Three-spin clusters in a Heisenberg magnet on a triangular prism

Site i has spin sᵢ and spin vector Sᵢ (ħ = 1). Enclose the lowest eigenvalue E₀ of
  (a) H = S₁·S₂ + S₁·S₃ + 3S₁·S₄ + S₂·S₃ + 3S₂·S₅ + 3S₃·S₆ + S₄·S₅ + S₄·S₆ + S₅·S₆, with all spins 1/2
  (b) H = 3S₁·S₂ + 3S₁·S₃ + 4S₁·S₄ + 3S₂·S₃ + 4S₂·S₅ + 4S₃·S₆ + 3S₄·S₅ + 3S₄·S₆ + 3S₅·S₆, with all spins 1/2
  (c) H = S₁·S₂ + 6S₁·S₃ + 6S₁·S₄ + S₂·S₃ + 6S₂·S₅ + 6S₃·S₆ + S₄·S₅ + 6S₄·S₆ + S₅·S₆, with all spins 1/2

Bounds are rounded outwards (lower ones down, upper ones up). Percentages come from the rounded numbers as printed.

(a) Giving each term its own lowest eigenvalue, E₀ ≥ −45/4. On the doublets of three spins ½, the swaps 2Sᵢ·Sⱼ + ½ act as reflections in mirrors 60° apart. So a cluster with couplings u, v, w has the levels −(u + v + w)/4 ± R/2, with R² = u² + v² + w² − uv − uw − vw, and a quartet at (u + v + w)/4. Split H into these parts:
  (1/2)S₁·S₂ + S₁·S₄ has R² = 1/4 + 1 − 1/2 = 3/4, minimum −3/8 − √3/4
  (1/2)S₁·S₂ + S₂·S₅ has R² = 3/4, minimum −3/8 − √3/4
  S₁·S₃ + 2S₃·S₆ has R² = 1 + 4 − 2 = 3, minimum −3/4 − √3/2
  S₁·S₄ + (1/2)S₄·S₅ has R² = 1 + 1/4 − 1/2 = 3/4, minimum −3/8 − √3/4
  S₁·S₄ + (1/2)S₄·S₆ has R² = 3/4, minimum −3/8 − √3/4
  S₂·S₃ + 2S₂·S₅ has R² = 3, minimum −3/4 − √3/2
  S₃·S₆ + (1/2)S₅·S₆ has R² = 3/4, minimum −3/8 − √3/4
  (1/2)S₄·S₅ + (1/2)S₄·S₆ + (1/2)S₅·S₆ has R² = 1/4 + 1/4 + 1/4 − 1/4 − 1/4 − 1/4 = 0, minimum −3/8
The shared terms add up: 1/2 + 1/2 = 1 for S₁·S₂, S₄·S₅, S₄·S₆, S₅·S₆; 1 + 1 + 1 = 3 for S₁·S₄; 1 + 2 = 3 for S₂·S₅; 2 + 1 = 3 for S₃·S₆. So E₀ ≥ −15/4 − 9√3/4 ≥ −7.6472.

For an upper bound, take 5a − b − c, where a = (1,4)(2,5)(3,6), b = (1,5)(2,6)(3,4), c = (1,6)(2,4)(3,5) are products of singlets (↑↓ − ↓↑)/√2. Between two of them, Sᵢ·Sⱼ is −3/4 or 3/4 times the overlap if their bonds link i to j in an odd or even number of steps, and otherwise 0. So
  ⟨a|H|a⟩ = (3/4)(−3 − 3 − 3) = −27/4
  ⟨a|b⟩ = 1/4, ⟨a|H|b⟩ = (3/16)(1 + 1 − 3 + 1 − 3 − 3 + 1 + 1 + 1) = −9/16
  ⟨a|c⟩ = 1/4, ⟨a|H|c⟩ = (3/16)(1 + 1 − 3 + 1 − 3 − 3 + 1 + 1 + 1) = −9/16
  ⟨b|H|b⟩ = (3/4)(0) = 0
  ⟨b|c⟩ = 1/4, ⟨b|H|c⟩ = (3/16)(1 + 1 − 3 + 1 − 3 − 3 + 1 + 1 + 1) = −9/16
  ⟨c|H|c⟩ = (3/4)(0) = 0
and ⟨H⟩ = [25·(−27/4) − 10·(−9/16) − 10·(−9/16) + 2·(−9/16)]/[25 − 10·(1/4) − 10·(1/4) + 1 + 2·(1/4) + 1] = −7.05.

Hence −7.6472 ≤ E₀ ≤ −7.05, a gap of 8.5% of the trial energy's depth below the spectrum's mean (at 0). Numerically (uncertified) E₀ ≈ −7.1041, so the lower bound has 91% of the slack.

(b) Term by term, E₀ ≥ −45/2. Split H into these parts:
  S₁·S₂ + S₁·S₃ + S₂·S₃ has R² = 1 + 1 + 1 − 1 − 1 − 1 = 0, minimum −3/4
  2S₁·S₂ + 4S₁·S₄ has R² = 4 + 16 − 8 = 12, minimum −3/2 − √3
  2S₁·S₃ + 4S₃·S₆ has R² = 12, minimum −3/2 − √3
  2S₂·S₃ + 4S₂·S₅ has R² = 12, minimum −3/2 − √3
  3S₄·S₅ + 3S₄·S₆ + 3S₅·S₆ has R² = 9 + 9 + 9 − 9 − 9 − 9 = 0, minimum −9/4
Here 1 + 2 = 3 for S₁·S₂, S₁·S₃, S₂·S₃. So E₀ ≥ −15/2 − 3√3 ≥ −12.6962.

For an upper bound, take 4a − b − c, where a = (1,4)(2,5)(3,6), b = (1,5)(2,6)(3,4), c = (1,6)(2,4)(3,5). So
  ⟨a|H|a⟩ = (3/4)(−4 − 4 − 4) = −9
  ⟨a|b⟩ = 1/4, ⟨a|H|b⟩ = (3/16)(3 + 3 − 4 + 3 − 4 − 4 + 3 + 3 + 3) = 9/8
  ⟨a|c⟩ = 1/4, ⟨a|H|c⟩ = (3/16)(3 + 3 − 4 + 3 − 4 − 4 + 3 + 3 + 3) = 9/8
  ⟨b|H|b⟩ = (3/4)(0) = 0
  ⟨b|c⟩ = 1/4, ⟨b|H|c⟩ = (3/16)(3 + 3 − 4 + 3 − 4 − 4 + 3 + 3 + 3) = 9/8
  ⟨c|H|c⟩ = (3/4)(0) = 0
and ⟨H⟩ = [16·(−9) − 8·(9/8) − 8·(9/8) + 2·(9/8)]/[16 − 8·(1/4) − 8·(1/4) + 1 + 2·(1/4) + 1] = −639/58 ≤ −11.0172.

Hence −12.6962 ≤ E₀ ≤ −11.0172, a gap of 15% of the trial energy's depth below the spectrum's mean (at 0). Numerically E₀ ≈ −11.0208, so the lower bound has over 99% of the slack.

(c) Term by term, E₀ ≥ −51/2. Split H into these parts:
  S₁·S₂ + 3S₂·S₅ has R² = 1 + 9 − 3 = 7, minimum −1 − √7/2
  6S₁·S₃ + 6S₃·S₆ has R² = 36 + 36 − 36 = 36, minimum −6
  6S₁·S₄ + 5S₄·S₆ has R² = 36 + 25 − 30 = 31, minimum −11/4 − √31/2
  S₂·S₃ + 3S₂·S₅ has R² = 7, minimum −1 − √7/2
  S₄·S₅ + S₄·S₆ + S₅·S₆ has R² = 0, minimum −3/4
Here 3 + 3 = 6 for S₂·S₅; 5 + 1 = 6 for S₄·S₆. So E₀ ≥ −23/2 − √7 − √31/2 ≥ −16.9297.

For an upper bound, take the state with
  S₁ + S₆ (spin 1) and S₃ + S₄ (spin 1) coupled to spin 0, with scalar product −2
  the singlet S₂·S₅ = −3/4
In a group of sites at its largest spin p, Sᵢ acts as sᵢ/p times the group's spin, and an inner bond gives sᵢsⱼ. A bond between separate factors of the state gives ⟨Sᵢᶻ⟩⟨Sⱼᶻ⟩. This gives ⟨H⟩ = 6·(−1/2) + 6·(−1/2) + 6·(−3/4) + 6·(−1/2) + 6·(−1/2) = −33/2 = −16.5.

Hence −16.9297 ≤ E₀ ≤ −16.5, a gap of 2.6% of the trial energy's depth below the spectrum's mean (at 0). Numerically E₀ ≈ −16.5296, so the lower bound has 93% of the slack.